Thermal magnetization of the spin-½ transverse-field Ising ferromagnet on the square lattice with two types of bond at T = 4

The infinite square lattice has sites A and B in each cell (x,y). With a bare letter meaning cell 0, the bonds of type 1 are the translates of A–B, A–B(−1,0) and A–B(0,−1); those of type 2 are the translates of A–B(−1,−1). Each site has Pauli matrices X, Y, Z, and H is the sum of −XᵢXⱼ over bonds of type 1, −(1/2) XᵢXⱼ over bonds of type 2 and −Zᵢ over sites. Bound ⟨Z₁⟩, where spin 1 is on A, in any equilibrium state at temperature T = 4 that has all of H's symmetries.

Bounds are rounded outwards (lower ones down, upper ones up), and the gaps between them come from the printed numbers.

In equilibrium no local operator a can lower the free energy, which gives the energy–entropy balance ⟨a†[H,a]⟩/T ≥ ⟨a†a⟩ ln(⟨a†a⟩/⟨aa†⟩). The right side is convex, and so at least its tangent (1 + t)⟨a†a⟩ − c⟨aa†⟩ whenever c ≥ eᵗ.

Number the nearby sites 2 = B, 3 = B(−1,0), 4 = B(0,−1), 5 = B(−1,−1), 6 = A(1,0), 7 = A(0,1), 8 = A(1,1). Then [H, X₁] = −2iY₁ and [H, Z₁] = 2iY₁X₂ + 2iY₁X₃ + 2iY₁X₄ + iY₁X₅, and so on. Symmetry, with complex conjugation, reduces the averages needed below to m₁ = ⟨Z₁⟩, m₂ = ⟨X₁X₂⟩, m₃ = ⟨X₁X₃⟩ and m₄ = ⟨X₁X₅⟩. Each inequality is scaled to whole numbers.

For a lower bound:
a = X₁X₂ has ⟨a†a⟩ = 1, ⟨aa†⟩ = 1 and ⟨a†[H,a]⟩ = 4m₁, and with t = 0, c = 1 gives m₁ ≥ 0.
So m₁ ≥ 0.

For an upper bound:
a = X₂ − iY₂ has ⟨a†a⟩ = 2 + 2m₁, ⟨aa†⟩ = 2 − 2m₁ and ⟨a†[H,a]⟩ = 4 + 4m₁ + 2m₂ + 4m₃ + m₄, and with t = 1, c = 11/4 gives 10 − 34m₁ + 2m₂ + 4m₃ + m₄ ≥ 0.
As no m exceeds 1 in size, m₁ ≤ 1/2.

Imposing this for every a on k connected sites, at 12 equally spaced t up to ±1.1, with stationarity and positive density matrices on k + 1 sites, is a semidefinite program. Gaps are relative to the last interval's midpoint, 0.232.
k | shapes of k sites | unknown averages | m₁ ≥ | m₁ ≤ | gap | time
1 | 1 | 10 | 0.101 | 0.418 | 137% | 0.09 s
2 | 3 | 45 | 0.157 | 0.305 | 64% | 0.4 s
3 | 4 | 415 | 0.178 | 0.286 | 47% | 8 s

At k = 3, the range is [−0.880, 0.880] without the balance inequalities, [0.178, 0.511] with only the negative t, [0.148, 0.286] with only the positive t, and [0.170, 0.290] with four t up to ±0.9. Leaving out stationarity gives [0.170, 0.295]. At other temperatures, with the t spaced to suit, it is [0.058, 0.066] at T = 16, [0.107, 0.138] at T = 8, [0.242, 0.518] at T = 2 and [0.247, 0.748] at T = 1.